Spin conditions in density-matrix bounds: TeO at 3.1 Å, (12e, 8o)

The bond is stretched from 1.85 to 3.1 Å. H is the Coulomb Hamiltonian of 12 electrons in the 8 natural orbitals of a CASSCF/def2-SVP (core potential on Te) solution, averaged equally over ³A₂ and ¹A₂, with 10 inner orbitals (5 a₁, 1 a₂, 2 b₁, 2 b₂) kept full. This finite model is defined by its integrals in double precision, and its lower bounds say nothing about the continuum.

Orbitals (C2v labels; main atomic weights):
1 (a₁): mainly s (σ); O 2s 64%, Te 5s 35%
2 (a₁): mainly s (σ); Te 5s 63%, O 2s 35%
3 (b₁): Te 5pπ
4 (b₂): O 2pπ
5 (a₁): σ; O 2p 54%, Te 5p 46%
6 (b₂): Te 5pπ
7 (b₁): O 2pπ
8 (a₁): σ*; Te 5p 54%, O 2p 46%

The determinant Φ with occupations |22222110⟩ and unpaired spins up lies at −341.5512 hartree. E is H's lowest triplet eigenvalue, in millihartree (mEh) from there, and −E will be called the correlation energy. How much does each way of imposing the spin tighten the lower bound, and can the bounds order the triplet and the singlet of this H?

Energy bounds are rounded outwards (lower ones down, upper ones up). The gaps and percentages that follow come from the printed numbers.

⟨H⟩ is linear in the one- and two-electron density matrices (the moments), so its minimum under conditions that every state obeys is a lower bound, here certified in interval arithmetic. The minimizing moments are called the optimum. With annihilators a, occupations n = a†a and their total N, ⟨B†B⟩ ≥ 0 for any linear combination B of monomials aa (D), a†a† (Q) or a†a (G). For aaa (T1) or a†aa (T2), the three-electron terms cancel in ⟨B†B + BB†⟩ ≥ 0. T2′ is ⟨B†B + CC†⟩ ≥ 0, where C is of type a†aa and B adds single annihilators to it.

Full CI (96 ³A₂ functions) gives a state Ψ with the leading weights |22222110⟩ 0.446, |22221111⟩ 0.349, |22220112⟩ 0.191, |22112220⟩ 0.0054, |22111221⟩ 0.0030, |22110222⟩ 0.0024 and occupations 2.000, 2.000, 1.988, 1.986, 1.260, 1.013, 1.011, 0.741. With such a weight, Φ may lie well above the Hartree–Fock determinant, which would make relative gaps look smaller. Another triplet lies only about 2.4 mEh higher, so an optimum may resemble a mixture of states more than Ψ. Ψ proves E ≤ −158.222 and is numerically exact, so a lower bound's gap to that is its own slack. The lowest singlet (¹A₂, led by |22222110⟩ 0.559, |22220112⟩ 0.243) is at most −160.865 and the lowest quintet (⁵B₂, led by |22122111⟩ 0.474, |22121112⟩ 0.239) is at most −152.9.

With only ⟨X(N − 12)⟩ = 0, for X = 1 or a†a, every spin is admitted, so the singlet caps the bound at −160.865. ⟨X(S_z − 1)⟩ = 0 admits every S ≥ 1. ⟨S²⟩ = 2 on spin-averaged moments admits mixtures, such as 2/3 singlet and 1/3 quintet (2/3×0 + 1/3×6 = 2). Those trial states give 2/3×(−160.865) + 1/3×(−152.9) ≈ −158.2, which is close to E. One can also fix ⟨S²⟩ together with any S_z of the triplet. In the top component, S_z = 1, which is Ψ's and has 7 ↑ and 5 ↓ electrons, ⟨S₋S₊⟩ = 2 − 1×2 = 0, so ⟨XS₊⟩ = 0 as well.

Lower bounds on E, with gaps over the correlation energy (– was not run):
imposed | moments | DQG | DQG+T1 | DQG+T1+T2′ | seconds | ⟨S²⟩ at DQG
no spin | 352 | −168.83 (6.7%) | −168.26 (6.3%) | −163.30 (3.2%) | 0.1/0.3/1.6 | 2.92
S², averaged | 352 | −168.60 (6.6%) | −168.09 (6.2%) | −163.17 (3.1%) | 0.1/0.2/1.4 | 2.00
S_z = 1 alone | 876 | −164.01 (3.7%) | −161.76 (2.2%) | – | 0.6/1.1 | 3.54
S², S_z = 0 | 876 | −168.53 (6.5%) | −168.00 (6.2%) | – | 0.6/1 | 2.00
S², S_z = 1, S₊ | 876 | −160.80 (1.6%) | −160.005 (1.1%) | −158.663 (0.28%) | 0.7/1.2/8.4 | 2.00

The top component closes 75% of the averaged DQG gap.

With S_z = 1 alone, the DQG optimum breaks ⟨XS₊⟩ = 0 for X = a†₈↓a₈↑.
term of XS₊ | Ψ | that optimum
a†₁↑a†₈↓a₈↑a₁↓ | 0.000 | 0.000
a†₂↑a†₈↓a₈↑a₂↓ | 0.000 | 0.000
a†₃↑a†₈↓a₈↑a₃↓ | 0.000 | 0.063
a†₄↑a†₈↓a₈↑a₄↓ | 0.000 | 0.055
a†₅↑a†₈↓a₈↑a₅↓ | 0.000 | 0.000
a†₆↑a†₈↓a₈↑a₆↓ | 0.007 | 0.085
a†₇↑a†₈↓a₈↑a₇↓ | −0.008 | 0.099
n₈↓ − n₈↑n₈↓ | 0.001 | 0.123
sum | 0.000 | 0.425

Even in the top component, the DQG optimum violates T1, for example on orbitals 3 [Te 5pπ] and 7 [O 2pπ]. For B = a₇↓a₇↑a₃↓ (braces are anticommutators), {B†, B} = n₃↓n₇↑n₇↓ + (1−n₃↓)(1−n₇↑)(1−n₇↓) = 1 − n₃↓ − n₇↑ − n₇↓ + n₃↓n₇↑ + n₃↓n₇↓ + n₇↑n₇↓ has the mean 0.001 in Ψ, but −0.029 in that optimum. Alone, this inequality gives E ≥ −160.74, closing 2.3% of the gap.

There too, the DQG optimum violates T2, for example on orbitals 5 [σ], 6 [Te 5pπ] and 8 [σ*]. Take B₁ = a†₆↑a₈↓a₈↑ and B₂ = a†₆↓a₈↓a₅↓.
rounded mean of | Ψ | DQG
{B₁†, B₁} = (1−n₆↑)n₈↑n₈↓ + n₆↑(1−n₈↑)(1−n₈↓) = n₆↑ − n₆↑n₈↑ − n₆↑n₈↓ + n₈↑n₈↓ | 0.453 | 0.417
{B₂†, B₂} = n₅↓(1−n₆↓)n₈↓ + (1−n₅↓)n₆↓(1−n₈↓) | 0.163 | 0.054
{B₁†, B₂} = [n₈↓ + (1−n₈↓)]a†₆↓a†₈↑a₆↑a₅↓ = a†₆↓a†₈↑a₆↑a₅↓ | 0.267 | 0.204
In the last column the cross term's size exceeds the Cauchy–Schwarz limit √(0.417×0.054) = 0.150. For B = B₁ − 2B₂, ⟨B†B + BB†⟩ = 0.417 + 4×0.054 − 4×0.204 = −0.183, against 0.037 in Ψ. Alone, this 2×2 block gives E ≥ −160.69, closing 4.3% of the gap.

With averaged moments, the DQG optimum violates T1, for example on orbitals 5 [σ] and 8 [σ*]. For B = a₈↓a₈↑a₅↑, {B†, B} = n₅↑n₈↑n₈↓ + (1−n₅↑)(1−n₈↑)(1−n₈↓) = 1 − n₅↑ − n₈↑ − n₈↓ + n₅↑n₈↑ + n₅↑n₈↓ + n₈↑n₈↓ has the mean 0.001 in the averaged Ψ, but −0.041 in that optimum.

The singlet is bounded with averaged moments and ⟨S²⟩ = 0. With the top component's bounds and the two trial energies, that encloses its height above the triplet.
conditions | singlet ≥ | at least | at most
DQG | −165.28 | −165.28 − (−158.222) = −7.058 | −160.865 − (−160.80) = −0.065
DQG+T1 | −164.74 | −164.74 − (−158.222) = −6.518 | −160.865 − (−160.005) = −0.860
DQG+T1+T2′ | −161.558 | −161.558 − (−158.222) = −3.336 | −160.865 − (−158.663) = −2.202
DQG proves that the singlet is the lower of the two in these orbitals, and the last rung pins the splitting to a width of 1.134, or 43% of the trial energies' difference.